Casimir bounds for Cu₄Mn₄ as a doubly bridged double cubane

Sites 1, 2, 7, 8 are Cu²⁺ (s = 1/2); sites 3, 4, 5, 6 are Mn²⁺ (s = 5/2). H = Σ J Sᵢ·Sⱼ over 14 bonds (model values, cm⁻¹):
J = 20 on 1–2, 1–3, 1–4, 2–3, 2–4, 5–7, 5–8, 6–7, 6–8, 7–8
J = 6 on 3–4, 5–6
J = 4 on 3–6, 4–5
Bound E₀, the lowest of its 20,736 energies, by splitting H into solvable pieces.

Bounds are rounded outwards (lower ones down, upper ones up). Gaps, the slack and its shares come from the printed numbers.

If H is a sum of pieces, E₀ is at least the sum of their lowest eigenvalues. S(A) sums the spins on the sites A, so S(A)² = Σ s(s+1) + 2Σ Sᵢ·Sⱼ. Two such spins of sizes a and b, coupled to c (written a ⊗ b → c), have S(A)·S(B) = [c(c+1) − a(a+1) − b(b+1)]/2. Images are under the 16 symmetries generated by (7 8), (3 4)(5 6), (1 2) and (1 7)(2 8)(3 5)(4 6).

Minimizing each bond, E₀ ≥ −2×20×(1/2)×(1/2 + 1) − 8×20×(1/2)×(5/2 + 1) − 2×6×(5/2)×(5/2 + 1) − 2×4×(5/2)×(5/2 + 1) = −485. That would need S₃·S(1,2,4,6) = −2×1.75 − 2×8.75 = −21, below its minimum −17.5.

A star is a site with some of its neighbours. A linear program shares the couplings among stars:
  2 S₃·S(1,2,4,6) ≥ −2×(5/2)×(6 + 1) = −35; likewise S₄·S(1,2,3,5), S₅·S(4,6,7,8) and S₆·S(3,5,7,8)
  10 S₁·S(2,3,4) ≥ −10×(1/2)×(11/2 + 1) = −32.5; likewise S₂·S(1,3,4), S₇·S(5,6,8) and S₈·S(5,6,7)
  S₃·S(1,2,4) ≥ −(5/2)×(7/2 + 1) = −11.25; likewise S₄·S(1,2,3), S₅·S(6,7,8) and S₆·S(5,7,8)
  7 S₁·S(3,4) ≥ −7×(1/2)×(5 + 1) = −21; likewise S₂·S(3,4), S₇·S(5,6) and S₈·S(5,6)
Pairs in several pieces get their full J: 2×10 = 20 on 1–2; 10 + 7 + 2 + 1 = 20 on 1–3; 2×2 + 2×1 = 6 on 3–4; 2×2 = 4 on 3–6 (and pairs equivalent by symmetry). So E₀ ≥ −4×35 − 4×32.5 − 4×11.25 − 4×21 = −399. No weights do better: ⟨Sᵢ·Sⱼ⟩ = −0.25 on 1–2, 7–8; −1.5 on 1–3, 1–4, 2–3, 2–4, 5–7, 5–8, 6–7, 6–8; −8.25 on 3–4, 5–6; −6.25 on 3–6, 4–5 obeys all such inequalities at this energy. But it makes S(1,2,3,4)² = 19 + 2×(−0.25 − 4×1.5 − 8.25) = −10, below its minimum 0.

Adding triangles and tetrahedra:
  7 S₁·S(2,3,4) ≥ −7×(1/2)×(11/2 + 1) = −22.75; likewise S₂·S(1,3,4), S₇·S(5,6,8) and S₈·S(5,6,7)
  3 S(1,2,3,4)² ≥ 0; likewise S(5,6,7,8)²
  2 S₃·S(1,2,6) ≥ −2×(5/2)×(7/2 + 1) = −22.5; likewise S₄·S(1,2,5), S₅·S(4,7,8) and S₆·S(3,7,8)
  5 S₁·S(3,4) ≥ −5×(1/2)×(5 + 1) = −15; likewise S₂·S(3,4), S₇·S(5,6) and S₈·S(5,6)
Pairs in several pieces get their full J: 2×7 + 6 = 20 on 1–2; 7 + 6 + 5 + 2 = 20 on 1–3; 2×2 = 4 on 3–6 (and pairs equivalent by symmetry). Subtract the squares' s(s+1) terms, 12×0.75 + 12×8.75 = 114. So E₀ ≥ −4×22.75 − 4×22.5 − 4×15 − 114 = −355. Bicliques such as S(1,2)·S(3,4) gain nothing.

S(A)², S(B)² and S(A)·S(B) commute, so mixed pieces are solvable too, bonded or not:
  −0.6 S(1,2,3)·S(5,7,8) + 0.25 S(1,2,3)² + 0.25 S(5,7,8)² is least at 7/2 ⊗ 7/2 → 7: −0.6×12.25 + 0.25×15.75 + 0.25×15.75 = 0.525 [2 images]
  1.4 S(3,6)·S(1,2,7,8) + 1.2 S(3,6)² + 0.3 S(1,2,7,8)² is least at 1 ⊗ 2 → 1: 1.4×(−3) + 1.2×2 + 0.3×6 = 0 [2 images]
  0.8 S(3,5)·S(1,2,4) + 0.15 S(3,5)² + 0.9 S(1,2,4)² is least at 5 ⊗ 5/2 → 5/2: 0.8×(−15) + 0.15×30 + 0.9×8.75 = 0.375 [4 images]
  15.5 S(1,2)·S(3,4) + 5.9 S(1,2)² + 2 S(3,4)² is least at 1 ⊗ 3 → 2: 15.5×(−4) + 5.9×2 + 2×12 = −26.2 [2 images]
  −1.6 S(1,2)·S(5,6) + 1.2 S(1,2)² + 0.2 S(5,6)² is least at 1 ⊗ 4 → 5: −1.6×4 + 1.2×2 + 0.2×20 = 0 [2 images]
Pairs in several pieces get their full J: 11.8 + 2.4 + 2×1.8 + 2×0.6 + 2×0.5 = 20 on 1–2; 15.5 + 1.8 + 1.4 + 0.8 + 0.5 = 20 on 1–3; 1.4 + 0.8 − 0.6 − 1.6 = 0 on 1–5; 2×0.6 − 2×0.6 = 0 on 1–7; 4 + 2×0.8 + 0.4 = 6 on 3–4; 2×0.3 − 0.6 = 0 on 3–5; 2.4 + 2×0.8 = 4 on 3–6 (and pairs equivalent by symmetry). Subtract the squares' s(s+1) terms, 40×0.75 + 19.4×8.75 = 199.75. So E₀ ≥ 2×0.525 + 4×0.375 − 2×26.2 − 199.75 = −249.6.

Any state's mean energy bounds E₀ from above. A collinear state with 3, 4, 7, 8 down frustrates 1–2, 3–4, 5–6, 7–8 and gives −10×25 + 2×5 + 2×37.5 = −165. In a coupled state Sᵢ acts as gᵢS(A) (projection theorem), with g = 1 at first. Joining A to B adds the energy K times the product S(A)·S(B), where K = Σ J gᵢgⱼ over the bonds between them:
  Align S(1,2,5) to 7/2: g = 1/7 for s = 1/2 and 5/7 for s = 5/2, inner bonds 20×0.25 = 5.
  Align S(3,7,8) to 7/2: g = 1/7 for s = 1/2 and 5/7 for s = 5/2, inner bonds 20×0.25 = 5.
  S(1,2,5) with S₄, 7/2 ⊗ 5/2 → 1: product (2 − 15.75 − 8.75)/2 = −11.25, K = 2×20×(1/7) + 4×(5/7) = 60/7, energy −675/7; g scales by (15.75 − 11.25)/2 = 9/4 and −5/4.
  S(1,2,4,5) with S₆, 1 ⊗ 5/2 → 7/2: product (15.75 − 2 − 8.75)/2 = 2.5, K = 6×(45/28) = 135/14, energy 675/28; g scales by (2 + 2.5)/15.75 = 2/7 and 5/7.
  S(1,2,4,5,6) with S(3,7,8), 7/2 ⊗ 7/2 → 0: product (0 − 15.75 − 15.75)/2 = −15.75, K = 2×20×(9/98)×(5/7) + 6×(−5/14)×(5/7) + 2×20×(1/7)×(45/98) + 4×(5/7)×(5/7) + 2×20×(1/7)×(5/7) = 3375/343, energy −30375/196.
So E₀ ≤ 2×5 − 675/7 + 675/28 − 30375/196 = −21295/98, with S = 0.

method | certified E₀ | relative gap to −238.29
14 bonds | ≥ −485.00 | 104%
+ 60 stars | ≥ −399.00 | 67%
+ 10 triangles and tetrahedra | ≥ −355.00 | 49%
+ 7 bicliques | ≥ −355.00 | 49%
12 pieces as above | ≥ −249.60 | 4.7%
best mixed pieces found (0.1 s) | ≥ −249.50 | 4.7%
SDP, ⟨O†O⟩ ≥ 0 for O linear in the spins (7 moments, <0.1 s) | ≥ −345.01 | 45%
SDP, O quadratic (53 moments, <0.1 s) | ≥ −244.04 | 2.4%
collinear | ≤ −165.00 | 31%
coupled | ≤ −217.29 | 8.8%
diagonalization (blocks ≤ 360, 0.2 s) | −238.30 to −238.29 | 0

Uncertified ⟨Sᵢ·Sⱼ⟩, averaged over images, in the ground state (coupled state in brackets): 0.25 (0.25) on 1–2, −1.06 (−1.32) on 1–3, −1.49 (4.02) on 3–4, −7.66 (−8.04) on 3–6. The last split's slack, −238.29 + 249.6 = 11.31, divides among its pieces by how far their means in that state (from unrounded correlations) exceed their minima:
piece | mean | minimum | share with images
1.4 S(3,6)·S(1,2,7,8) + 1.2 S(3,6)² + 0.3 S(1,2,7,8)² | 1.61 | 0 | 28%
15.5 S(1,2)·S(3,4) + 5.9 S(1,2)² + 2 S(3,4)² | −24.7 | −26.2 | 27%
0.8 S(3,5)·S(1,2,4) + 0.15 S(3,5)² + 0.9 S(1,2,4)² | 0.98 | 0.375 | 21%
−0.6 S(1,2,3)·S(5,7,8) + 0.25 S(1,2,3)² + 0.25 S(5,7,8)² | 1.31 | 0.525 | 14%
−1.6 S(1,2)·S(5,6) + 1.2 S(1,2)² + 0.2 S(5,6)² | 0.54 | 0 | 10%

Diagonalization finds S = 0 for the ground state. It puts other total spins, led by 1, above −233.44, so at least 4.85 cm⁻¹ higher.